A one-dimensional cluster A₂BC with contact forces

The real line holds two bosons A of mass 4, one particle B of mass 2 and one particle C of mass 1. H = Σpᵢ²/2mᵢ + Σgᵢⱼδ(xᵢ − xⱼ) over six pairs (ħ = 1), where g(AA) = −4, g(AB) = −2, g(AC) = −1 and g(BC) = −2. Is A₂BC stable, and where is the bottom E of its spectrum?

Decimal bounds, including those on the margin of stability, are rounded outwards (lower ones down, upper ones up). Percentages come from the printed bounds.

A pair of reduced mass μ has the cusp exp(−κ|x|), with κ = −μg: κ(AA) = 4 × 2 = 8, κ(AB) = 2 × 4/3 = 8/3, κ(AC) = 1 × 4/5 = 4/5 and κ(BC) = 2 × 2/3 = 4/3. So A₂ is bound at −½ × 8 × 4 = −16, AB is bound at −½ × 8/3 × 2 = −8/3, AC is bound at −½ × 4/5 × 1 = −2/5 and BC is bound at −½ × 4/3 × 2 = −4/3.

Hall–Post: the internal kinetic energy is the sum of the pairs' relative ones with weights (mᵢ + mⱼ)/11, and each weight divides that pair's energy. That gives E ≥ −16/(8/11) − 2 × (8/3)/(6/11) − 2 × (2/5)/(5/11) − (4/3)/(3/11) = −2882/75 ≥ −38.4267.

Barta: E is at least the least Hψ/ψ of any positive ψ. The product ψ of the six cusps cancels every δ, and decays in each gap at the rate a = Σκ of the pairs spanning it. With vᵢ = −∂ᵢ ln ψ/mᵢ, the six orderings up to reflection have
ordering | a | v | Hψ/ψ = −Σ½mv² | probability, rounded to sum to 1
AABC | 172/15, 104/15, 44/15 | −43/15, 17/15, 2, 44/15 | −3698/225 − 578/225 − 4 − 968/225 = −2048/75 | 0.3039
AACB | 172/15, 104/15, 20/3 | −43/15, 17/15, 4/15, 10/3 | −3698/225 − 578/225 − 8/225 − 100/9 = −6784/225 | 0.1337
ABAC | 172/15, 64/5, 44/15 | −43/15, −2/3, 37/15, 44/15 | −3698/225 − 4/9 − 2738/225 − 968/225 = −7504/225 | 0.1646
ABCA | 172/15, 64/5, 172/15 | −43/15, −2/3, 4/3, 43/15 | −3698/225 − 4/9 − 8/9 − 3698/225 = −7696/225 | 0.0421
ACAB | 172/15, 64/5, 20/3 | −43/15, −4/3, 23/15, 10/3 | −3698/225 − 8/9 − 1058/225 − 100/9 = −7456/225 | 0.0725
BAAC | 20/3, 64/5, 44/15 | −10/3, −23/15, 37/15, 44/15 | −100/9 − 1058/225 − 2738/225 − 968/225 = −7264/225 | 0.2832
The least value, in ABCA, proves E ≥ −7696/225 ≥ −34.2045. The probabilities go as 1/Πa, and averaging with their unrounded values gives E ≤ −30.8045.

The v need not be a gradient. Squaring ∂ᵢ + mᵢvᵢ proves E ≥ −max Σ½mv² whenever the separation speeds of two neighbours, before and after their exchange, add up to at least −2g: 8 for AA, 4 for AB, 2 for AC and 4 for BC. The optimum rounds to this, with v reversed and negated in mirror images.
ordering | v | Σ½mv²
AABC | −2.99, 1.01, 2.28, 3.4 | 30.8988
AACB | −2.91, 1.09, 0.51, 3.39 | 30.93455
ABAC | −2.82, −0.44, 2.29, 2.96 | 30.9674
ABCA | −2.74, −0.63, 1.37, 2.7 | 30.93055
ACAB | −2.77, −1.17, 1.41, 3.3 | 30.89645
BAAC | −3.18, −1.56, 2.44, 2.84 | 30.9196
In BAAC, for instance, BA has 1.62 + 2.38 = 4 with ABAC, AA has 2 × 4 = 8 and AC has 0.4 + 1.6 = 2 with BACA. Hence E ≥ −30.9674.

For an upper bound, let the rate in a gap depend freely on the two groups that it separates: a = 11.5 for A–ABC, 6.6 for B–A₂C, 3 for C–A₂B, 7.4 for A₂–BC and 12.6 for AB–AC.
ordering | probability | v | Σ½mv² | contacts Σga
AABC | 0.2869 | −2.875, 1.025, 2.2, 3 | 27.97 | −46 − 14.8 − 6 = −66.8
AACB | 0.1304 | −2.875, 1.025, 0.8, 3.3 | 29.84 | −46 − 7.4 − 13.2 = −66.6
ABAC | 0.1685 | −2.875, −0.55, 2.4, 3 | 32.85 | −23 − 25.2 − 3 = −51.2
ABCA | 0.0440 | −2.875, −0.55, 1.1, 2.875 | 33.97 | −23 − 25.2 − 11.5 = −59.7
ACAB | 0.0766 | −2.875, −1.1, 1.5, 3.3 | 32.53 | −11.5 − 12.6 − 13.2 = −37.3
BAAC | 0.2936 | −3.3, −1.5, 2.4, 3 | 31.41 | −13.2 − 50.4 − 3 = −66.6
The unrounded entries give E ≤ −30.8542, and sums of 3, 8 and 24 such functions, with identical particles told apart and then symmetrized, give −30.8656, −30.8816 and −30.8854 (0.70 s).

Against E ≤ −30.8854, relative gaps are 24% for Hall–Post, 11% for Barta and 0.12% for the unrounded v, whose bound is −30.9231 (10 ms). Uncertified, the optimum's multipliers (and the trial state) give probability 0.306 (0.300) to BAAC, 0.263 (0.277) to AABC and 0.173 (0.169) to ABAC, the trial state's three likeliest orderings, while ⟨δ⟩ is 8.55 (8.53) for AA, 4.56 (4.56) for AB, 2.34 (2.36) for AC and 2.37 (2.34) for BC.

The same bound on the fragments gives thresholds of at least −25.6265 for C + A₂B, at least −17.6077 for B + A₂C, −52/3 for A₂ + BC, at least −5.4964 for A + ABC and −46/15 for AB + AC. So A₂BC is stable, by at least 5.2589, or about 17% of |E|.